Lower bounds from smaller clusters, for charges (−1, −1, −1, +3) of masses (10, 10, 3, 1) in a plane

Four point charges move in a continuous plane, with H = Σ pᵢ²/2mᵢ + Σᵢ<ⱼ qᵢqⱼ/rᵢⱼ and ħ = 1. Particles 1 to 4 have charges −1, −1, −1, +3 and masses 10, 10, 3, 1. E is the bottom of the spectrum, at zero total momentum, with identical particles symmetric in space. Labels such as 14 name groups of particles. Bound E by splitting H.

Bounds are rounded outwards (lower ones down, upper ones up). Gaps, and percentages of them, come from the printed numbers.

If H is split into pieces, E is at least the sum of their ground energies. An attraction −g/r with kinetic energy νk²/2, where the momentum k is conjugate to the separation, has the ground energy −2g²/ν. An isolated pair has ν = 1/mᵢ + 1/mⱼ:
attracting pairs | g | ν | energy alone
14, 24 | 3 | 1.1 | −16.36
34 | 3 | 4/3 | −13.5

Drop the repulsions (12, 13, 23) and divide each particle's kinetic energy equally among its attractions. Rounded down, the pairs get ν₁₄ = ν₂₄ = 13/30; ν₃₄ = 2/3, so E ≥ −2[2 × 9/(13/30) + 9/(2/3)] ≥ −110.08. Better, particle 4 gives 0.41 to 14, 0.41 to 24 and 0.18 to 34. Then ν₁₄ = ν₂₄ = 0.51; ν₃₄ = 0.5133, and E ≥ −2[2 × 9/0.51 + 9/0.5133] ≥ −105.66.

At zero total momentum p₁ can be eliminated, and any combination Σcₙpₙ with cⱼ − cᵢ = 1 (and c₁ = 0) is conjugate to the separation of i and j. A semidefinite program picks
k₁₄ = 0.378p₂ + 0.413p₃ + p₄, ν₁₄ = 0.697
k₂₄ = −0.378p₂ + 0.035p₃ + 0.622p₄, ν₂₄ = 0.697
k₃₄ = −0.606p₃ + 0.394p₄, ν₃₄ = 0.851
To three decimals, Σνk² is 0.199p₂² + 0.432p₃² + 1.099p₄² + 0.199p₂·p₃ + 0.199p₂·p₄ + 0.2p₃·p₄, and twice the kinetic energy is 0.2p₂² + 0.433p₃² + 1.1p₄² + 0.2p₂·p₃ + 0.2p₂·p₄ + 0.2p₃·p₄. Unrounded, the latter minus the former is positive semidefinite. So E ≥ −2[2 × 9/0.697 + 9/0.851] ≥ −72.81.

A triple can also keep part of a repulsion. Each takes a positive part of the kinetic form, which fixes its three ν (rounded here, with their shares of the isolated values; the rest of each is spent in triples that lack that pair). Its energy is at least inf (hφ)/φ for its Hamiltonian h and any φ > 0 (Barta). Here log φ is a polynomial of 255 terms in compactified distances, and Bernstein expansions verify the infimum. With optimized shares:
124: potential −1.98/r₁₄ − 1.98/r₂₄ + 1/r₁₂, with ν₁₄ = 0.6778 (62%), ν₂₄ = 0.6778 (62%), ν₁₂ = 0.0981 (49%). Its pair 14 alone would have −11.57, and the triple is above −19.932.
134 (and likewise 234): potential −1.02/r₁₄ − 1.5/r₃₄ + 1/r₁₃, with ν₁₄ = 0.3073 (28%), ν₃₄ = 0.5476 (41%), ν₁₃ = 0.1216 (28%). Its pair 34 alone would have −8.218, and the triple is above −10.460, by a smaller φ of 107 terms.
So E ≥ −19.932 − 2 × 10.460 ≥ −40.86.

From above, 200 correlated Gaussians give E ≤ −37.09, in ball arithmetic. Relative to that energy:
pieces | E ≥ | gap | seconds
pairs, equal shares | −110.08 | 197% | –
pairs, tuned shares | −105.66 | 185% | –
pairs, mixed momenta | −72.81 | 96% | 0.02
triples | −40.86 | 10% | 110
Thus −40.86 ≤ E ≤ −37.09, from the row for triples. Triples close 89% of the gap that pairs leave.

The rest is uncertified. The triples' own trial energies add up to −39.99, so up to about 23% of their gap comes from bounding them, and the rest from the splitting. With the repulsions dropped, the best triples would give about −69.0. In the Gaussian state the repulsion is 8.30 (12) and 12.3 (13, 23), or 58% of the pairs' gap of 35.72. Each triple's mean in that state exceeds its bound. The last column is the loss, relative to |E|, of the best splitting without that triple and its copies.
triple | mean | excess, over all copies | loss without it
124 | −18.970 | 0.962 | 30%
134 (×2) | −9.061 | 2.798 | 44%

The relaxations' optimal ⟨1/r⟩, beside the Gaussian state's:
pairs | coupling | pairs' optimum | triples' optimum | Gaussians
12 | +1 | dropped | 7.5 | 8.30
13, 23 | +1 | dropped | 5.4 | 6.15
14, 24 | −3 | 17.2 | 12 | 11.7
34 | −3 | 14.1 | 9.0 | 8.24